Diffusion coefficient of a generalized exclusion process with up to 3 particles a site

Each site of an infinite chain holds 0 to 3 particles. Strings of adjacent sites change at these rates:
10 ⇌ 01: 1 both ways
11 ⇌ 02: 4 forward, 2 back
12 ⇌ 03: 1 forward, 4 back
20 ⇌ 11: 2 forward, 4 back
21 ⇌ 12: 3 both ways
22 ⇌ 13: 1/4 forward, 2 back
30 ⇌ 21: 4 forward, 1 back
31 ⇌ 22: 2 forward, 1/4 back
32 ⇌ 23: 1 both ways
In equilibrium the sites are independent, and 0, 1, 2, 3 have probabilities 2/9, 2/9, 4/9, 1/9. Particles are conserved, so there is no gap: if nothing else is conserved, hydrodynamics predicts that a wave of small wave number k relaxes at the rate Dk². Bound the Green–Kubo coefficient D.

Bounds are rounded outwards (lower ones down, upper ones up). Percentages come from the printed bounds, and the one after “at least” is rounded down.

The density is 13/9, and the particle number's variance per site is χ = 74/81. By the Varadhan–Spohn formula, Dχ is the infimum of ΣPc(d + δG)². The sum is over the forward moves, of probability P, rate c and particle displacement d, and δG is the change in any weighted count G of local patterns. G = 0 gives Dχ ≤ (4/81) + (4/81)(4) + (8/81) + (8/81)(2) + (8/81)(3) + (16/81)(1/4) + (2/81)(4) + (2/81)(2) + (4/81) = 88/81, so D ≤ 44/37.

Upper bounds. Let N count a pattern, with * for any site. Scaling one count optimally removes b²/A, where b = ΣPc·d·δG and A = ΣPc·δG². For G = N(12) − N(21), the flux Pc splits by (d, δG) as (1, −1): 1856/6561, (1, 0): 3280/6561, (1, 1): 1696/6561, (1, 2): 296/6561. The distinct gains from a pattern of up to 2 sites that contains no 0, alone or less its mirror image:
G | b | A | D ≤
N(12) | 8/243 | 1288/2187 | 1.188
N(13) | −4/243 | 1244/6561 | 1.188
N(12) − N(21) | 16/243 | 4736/6561 | 1.183
N(13) − N(31) | −8/243 | 2080/6561 | 1.186
Together, N(12) − N(21), N(23) − N(32) and N(13) − N(31) have A = [[4736,1568,−1632], [1568,2256,−1360], [−1632,−1360,2080]]/6561 and b = (16/243, 0, −8/243). The weights −A⁻¹b = (−0.0961, 0.139, 0.119) remove b·A⁻¹b, and give D ≤ 1.178.

Lower bounds. Take other reversible rates a, of either sign, on the same moves, such that forward minus backward rates in a window equal h(window less its last site) − h(window less its first). Then ΣPa·δG = 0 for every G, and Cauchy–Schwarz gives Dχ ≥ (ΣPad)²/Σ(Pa²/c).
With each rule padded to 2 sites, take a = 8 for 10→01, 44 for 11→02, 8 for 12→03, 22 for 20→11, 22 for 21→12, 3 for 22→13, 32 for 30→21, 24 for 31→22, 10 for 32→23. Then h = 8[1] + 22[2] + 32[3], where brackets test a pattern. So Dχ ≥ (824/81)²/(23984/243), and D ≥ 1.147.

Optimizing over all patterns, or all such rates, within a window:
sites | independent choices of a | D ≥ | D ≤ | seconds
2 | 3 | 1.147 | 1.1780 | 0.01
3 | 3 | 1.147 | 1.1767 | 0.06
4 | 24 | 1.1730 | 1.1765 | 1
5 | 78 | 1.1738 | – | 2

So 1.1738 ≤ D ≤ 1.1765, a width of 0.23% of the upper bound. The uncorrelated estimate G = 0 is too high by at least 1.0%. With the same rates at other densities (a on 4 sites, G on 3):
density | bound from G = 0 | D ≥ | D ≤
237/1657 | 1.022 | 1.019 | 1.020
9/17 | 1.087 | 1.078 | 1.080
159/71 | 1.145 | 1.131 | 1.134
2853/1073 | 1.033 | 1.029 | 1.030